Bounds on the spin states of a linear bridge between formally t₂g² and t₂g⁴ ions

The cluster has eight orbitals and 10 electrons, with model parameters in eV:
- ion A: orbitals xz, yz and xy at ε = −1.2, with yz raised by 0.5; U = 5, J = 0.8
- ligand L: orbitals x and y at ε = −6; U = 3, J = 0.6
- ion B: orbitals xz, yz and xy at ε = −10.9, with yz raised by 0.5; U = 5, J = 0.8
Each atom has Σ εᵢnᵢ + U Σ nᵢ↑nᵢ↓, plus Kanamori's (U − 5J/2)nᵢnⱼ − 2J Sᵢ·Sⱼ + J(c†ᵢ↑c†ᵢ↓cⱼ↓cⱼ↑ + h.c.) for each pair of its orbitals. The hopping −t Σσ (c†ᵢσ cⱼσ + h.c.) has t = 0.7 for A(xz)–L(x), A(yz)–L(y), B(xz)–L(x) and B(yz)–L(y).

E(S) is this finite model's lowest energy with total spin S, measured from −35.3 eV, the rounded minimum without hopping. Which spin is lowest, and how much of the Hilbert space does a proof need?

Bounds are rounded outwards (lower ones down, upper ones up, after a tiny safety margin that can shift even round values). Unless stated otherwise, differences and percentages come from the printed numbers, and those marked ≤ are rounded up.

Write n(s) for an atom with n electrons and spin s. The atomic multiplets used below are
- A: 1(1/2) at −1.2; 2(1) at 0.2 and 0.7; 2(0) at 1.8; 3(3/2) at 4.7; 3(1/2) at 6.957, 7.1 and 8.843
- L: 2(1) at −10.8; 3(1/2) at −12; 4(0) at −12
- B: 4(1) at −23.5; 4(0) at −21.9; 5(1/2) at −20 and −19.5

Sort the states of spin S into classes by the multiplet on each atom. If a state's parts have lengths xₖ, then ⟨H⟩ ≥ Σ fₖxₖ² − 2Σ τₖₗxₖxₗ, where fₖ is class k's atomic energy and τₖₗ, for l < k, is the norm of the hopping between two classes. So this comparison matrix's lowest eigenvalue bounds E(S) from below. H also conserves the parity of the electron count in each of {A(xz), L(x), B(xz)}, {A(yz), L(y), B(yz)}, A(xy) and B(xy), so each parity sector can have its own matrix, and E(S) is at least the least of their bounds. Numerically a lowest state lies in (even, odd, odd, even) for S = 0, 1 and 2. There the matrix has 128 classes for S = 0, 148 classes for S = 1 and 50 classes for S = 2, of which the table lists the main ones.

class | A L B | f | τ to earlier rows, S = 0 | τ to earlier rows, S = 1 | τ to earlier rows, S = 2 | x² at the bound, S = 0 | true weight
1 | 2(1) 4(0) 4(1) | 0 | – | – | – | 0.886 | 0.889
2 | 2(0) 4(0) 4(1) | 1.6 | no such state | – | no such state | – | –
3 | 2(1) 4(0) 4(0) | 1.6 | no such state | – | no such state | – | –
4 | 1(1/2) 4(0) 5(1/2) | 2.1 | – | – | no such state | 0.006 | 0.006
5 | 2(1) 3(1/2) 5(1/2) | 3.5 | 0.700 to 1, 0.857 to 4 | 0.700 to 1, 0.700 to 3, 0.857 to 4 | 0.700 to 1 | 0.039 | 0.039
6 | 2(1) 3(1/2) 5(1/2) | 0.2 − 12 − 19.5 + 35.3 = 4 | 0.700 to 1 | 0.700 to 1, 0.700 to 3 | 0.700 to 1 | 0.024 | 0.024
7 | 2(1) 3(1/2) 5(1/2) | 0.7 − 12 − 20 + 35.3 = 4 | 0.857 to 4 | 0.857 to 4 | – | 0.0007 | 0.0004
8 | 3(3/2) 3(1/2) 4(1) | 4.5 | 0.808 to 1 | 0.808 to 1 | 0.808 to 1 | 0.026 | 0.025
9 | 2(0) 3(1/2) 5(1/2) | 5.1 | 0.495 to 4 | 0.700 to 2, 0.495 to 4 | no such state | 0.0001 | 0.00008
10 | 3(3/2) 3(1/2) 4(0) | 6.1 | no such state | 0.808 to 3 | – | – | –
11 | 3(1/2) 3(1/2) 4(1) | 6.757 | 0.612 to 1 | 0.612 to 1, 0.612 to 2 | 0.612 to 1 | 0.007 | 0.007
12 | 3(1/2) 3(1/2) 4(1) | 6.9 | 0.572 to 1 | 0.572 to 1, 0.990 to 2 | 0.572 to 1 | 0.006 | 0.006
13 | 3(1/2) 3(1/2) 4(1) | 8.643 | 0.339 to 1 | 0.339 to 1, 0.339 to 2 | 0.339 to 1 | 0.002 | 0.001
14 | 3(3/2) 2(1) 5(1/2) | 9.2 | 0.808 to 5, 0.808 to 7, 0.700 to 8 | 0.808 to 5, 0.808 to 7, 0.700 to 8, 0.606 to 10 | 0.639 to 5, 0.639 to 7, 0.700 to 8, 0.606 to 10 | 0.0009 | 0.0009
the rest | … | … | … | … | … | 0.002 | 0.002

With their entries unrounded, the whole matrices' lowest eigenvalues are at least −0.5163, −0.5990 and −0.5072. Next, keep all states below a cut in f. Alone they give an upper bound. Keeping their coupling to the rest, whose own block is replaced by floors from its comparison matrix, gives a lower bound. For S = 0 the cuts keep 7, 18, 89, 258 and 447 of 1176 states. The last row is a verified diagonalization, and the others took 29 s in all.

method | E(0) | E(1) | E(2)
classes by charge alone | ≥ −0.7872 | ≥ −0.7867 | ≥ −0.6035
classes by multiplet | ≥ −0.6952 | ≥ −1.0170 | ≥ −0.6793
classes by multiplet and parity | ≥ −0.5163 | ≥ −0.5990 | ≥ −0.5072
cut at 1 eV | [−0.517, 0.001] | [−0.599, 0.001] | [−0.508, 0.001]
cut at 3 eV | [−0.517, 0.001] | [−0.599, 0.001] | [−0.508, 0.001]
cut at 6 eV | [−0.517, −0.383] | [−0.560, −0.380] | [−0.508, −0.373]
cut at 10 eV | [−0.5160, −0.4913] | [−0.5168, −0.4871] | [−0.5015, −0.4784]
cut at 16 eV | [−0.5127, −0.5074] | [−0.5082, −0.5027] | [−0.4979, −0.4927]
all states | [−0.51193, −0.51192] | [−0.50722, −0.50721] | [−0.49719, −0.49718]

For S = 0 the multiplet bound in the sector shown misses the last row's upper end by 0.00438 eV, or 0.86% of |E(0)|, which measures the gain from hopping. Making the true state's couplings between classes all negative accounts for 64% of the unrounded slack; that part is interference around loops of classes. Finer classes needn't help: for S = 1 and 2, splitting the charge classes by multiplet lowers the bound. The ground state is a singlet, as the same diagonalization puts the spins not shown at or above 2.908 eV, and the triplet is 4.70 to 4.72 meV higher. Given its upper bound, the rows down to the cut at 16 eV already exclude the other spins shown. Comparing the bounds by multiplet and parity with each other would wrongly favour S = 1. Successive intervals from S = 0 are in the ratio 1 : 2.13, where a Heisenberg coupling gives 1 : 2 and pure double exchange gives equal ones.

With every hopping scaled, the bound by multiplet and parity and a Lanczos vector give these brackets.

factor | E(0) | E(1) | E(2) | width/|E(0)|
0.25 | [−0.03270, −0.03268] | [−0.03303, −0.03266] | [−0.03267, −0.03262] | ≤0.07%
0.5 | [−0.13032, −0.13011] | [−0.1357, −0.1297] | [−0.12978, −0.12911] | 0.16%
1.5 | [−1.157, −1.127] | [−1.522, −1.109] | [−1.109, −1.061] | 2.7%
2 | [−2.070, −1.952] | [−2.915, −1.921] | [−1.912, −1.777] | 6.0%